Exactly solvable pieces for the SU(5) Heisenberg model on the maple-leaf lattice, J = (1, 1, 1/2)

SU(5) spins, each with five colours, sit on the infinite maple-leaf lattice (3⁴.6). Its 2D cell has six sites (A1 to A6), and A4(0,−1) is A4 shifted by (0,−1) cells. Each cell's 15 bonds form three symmetry classes:
class 1, J₁ = 1: A1–A2, A1–A5, A2–A5, A3–A4, A3–A6, A4–A6 (making triangles)
class 2, J₂ = 1: A1–A4(0,−1), A2–A6, A3–A5(−1,0) (making dimers)
class 3, J₃ = 1/2: A1–A3(1,0), A1–A6(0,−1), A2–A3, A2–A4(0,−1), A4–A5(−1,0), A5–A6 (making hexagons)
H = Σ J Pᵢⱼ counts each bond once, and Pᵢⱼ swaps two sites' colours. Bound the ground-state energy per site, e.

Decimal bounds are rounded outwards (lower ones down, upper ones up). Gaps and percentages come from the printed numbers.

Let pₖ be the mean of ⟨P⟩ over class k. The classes have 1, 1/2 and 1 bonds per site, so e = p₁ + (1/2)p₂ + (1/2)p₃. An operator inequality on a small piece, averaged over its symmetry copies, constrains p₁, p₂ and p₃ in any state. Minimizing e under such constraints gives a lower bound. A piece's sites are numbered as listed. The sum C of all swaps within a set equals Σ (column − row) over the boxes of its Young diagram, which has at most five rows, and subsets' diagrams combine by the Littlewood–Richardson rule. Diagrams are given by row lengths, in the order of the C terms.

Single bonds allow −1 ≤ p₁, p₂, p₃ ≤ 1, so e ≥ −2, with the optimum p = (−1, −1, −1).

Stars.
(a) On the five-arm star {A1, A2, A5, A3(1,0), A4(0,−1), A6(0,−1)}, P₁₂+P₁₃+P₁₄+P₁₅+P₁₆ = C(1…6) − C(2…6) has minimum −4, at [2,1⁴] [2,1³] (C = −9, −5), and next −3, for example at [2,2,1,1] [2,2,1] (C = −5, −2). Its bonds 1–2, 1–3 (class 1), 1–5 (class 2) and 1–4, 1–6 (class 3) give 2p₁ + p₂ + 2p₃ ≥ −4, which the last optimum's −5 violates.
By p₁ ≥ −1, p₂ ≥ −1 and (a), e = (1/2)p₁ + (1/4)p₂ + (1/4)(2p₁ + p₂ + 2p₃) ≥ −1/2 − 1/4 − 1 = −7/4, now at p = (−1, −1, −1/2).

Simplices gain nothing, as p = (−1, −1, −1/2) still satisfies both inequalities kept for these pieces: p₁ + p₂ + p₃ ≥ −3, from equal weights on the triangle {A1, A5, A3(1,0)}; and 3p₁ ≥ −3, from equal weights on the triangle {A1, A2, A5}.

Complete multipartite pieces gain nothing, as p = (−1, −1, −1/2) still satisfies both inequalities kept for these pieces: 2p₁ + p₂ + p₃ ≥ −4, from equal weights on the square {A1, A2, A5, A4(0,−1)} (opposite corners first); and 2p₁ + 2p₃ ≥ −4, from equal weights on the square {A1, A4(1,0), A5, A3(1,0)} (opposite corners first).

Pieces with weighted inner bonds.
(b) On the triangle {A1, A2, A4(0,−1)}, 2(P₁₂+P₁₃) − P₂₃ = 2C(1…3) − 3C(2,3) has minimum −3, at [1³] [1,1] (C = −3, −1) and [2,1] [2] (C = 0, 1), and next 3, for example at [2,1] [1,1] (C = 0, −1). Its bonds 1–2 (class 1), 1–3 (class 2) and 2–3 (class 3), counted with their weights, give 2p₁ + 2p₂ − p₃ ≥ −3, which the last optimum's −7/2 violates.
By p₁ ≥ −1, (a) and (b), e = (1/5)p₁ + (3/10)(2p₁ + p₂ + 2p₃) + (1/10)(2p₁ + 2p₂ − p₃) ≥ −1/5 − 6/5 − 3/10 = −17/10, now at p = (−1, −4/5, −3/5).

Trial states give upper bounds.
A group of n sites, antisymmetrized in n colours, has P = −1 inside. Between groups of n and m sites with s colours in common, ⟨P⟩ = s/(nm).
Colour {A1, A3(0,−1), A4(0,−1), A6(0,−1)} with 1,2,3,4, {A2, A3, A5, A6} with 1,2,4,5 and {A4, A1(0,1), A2(0,1), A5(0,1)} with 1,2,3,5, and repeat by (1,2) and (1,0). Then p₁ = (8 × (−1) + 4 × 3/16)/12 = −29/48, p₂ = (3 × (−1) + 2 × 3/16 + 1/4)/6 = −19/48 and p₃ = (4 × (−1) + 8 × 3/16)/12 = −5/24, so e ≤ −29/32 = −0.90625.
Colour {A1, A3(0,−1), A4(0,−1), A6(0,−1), A5(−1,−1)} with 1,2,3,4,5, {A2, A3, A4, A6, A1(0,1)} with 1,2,3,4,5, {A5, A2(1,0), A3(1,0), A4(1,0), A6(1,0)} with 1,2,3,4,5 and {A1(0,2), A2(0,2), A5(0,2)} with 1,2,3, and repeat by (1,2) and (1,−1). Then p₁ = (12 × (−1) + 6 × 1/5)/18 = −3/5, p₂ = (6 × (−1) + 3 × 1/5)/9 = −3/5 and p₃ = (6 × (−1) + 12 × 1/5)/18 = −1/5, so e ≤ −1.
Random colours have e = 2/5, and the second state gains 7/5 on that.

Each row keeps the pieces above it, except in the last column. Gaps run from the exact fractions above to the −1 of the second state, relative to that gain.
pieces added | inequalities kept for these pieces (the strongest for each left side) | e ≥ | gap | e ≥ from these and single bonds
single bonds | 6 | −2.0000 | 71% | −2.0000
stars | 13 | −1.7500 | 54% | −1.7500
simplices | 2 | −1.7500 | 54% | −2.0000
complete multipartite pieces | 2 | −1.7500 | 54% | −2.0000
pieces with weighted inner bonds | 74 | −1.7000 | 50% | −2.0000
Of the inequalities kept in all rows together, 85 aren't printed above, as no bound in the table needs them.

So −1.7000 ≤ e ≤ −1.0000. The second state leaves slack 2/5 in p₁ ≥ −1, 9/5 in (a) and 4/5 in (b). Multiplied by 1/5, 3/10 and 1/10, that is 11%, 77% and 11% of the gap of 7/10 (99% in all, owing to rounding). With e ≤ −1, single bonds and the lettered inequalities force p₁ ≤ 0.000; p₃ ≤ 0.334.

Varying J₃ alone needs no new inequality. The bound is then a broken line:
J₃ | optimal p | e ≥
0 to 1 | (−1, −4/5, −3/5) | −7/5 − (3/5)J₃
1 to 2 | (−3/5, −4/5, −1) | −1 − J₃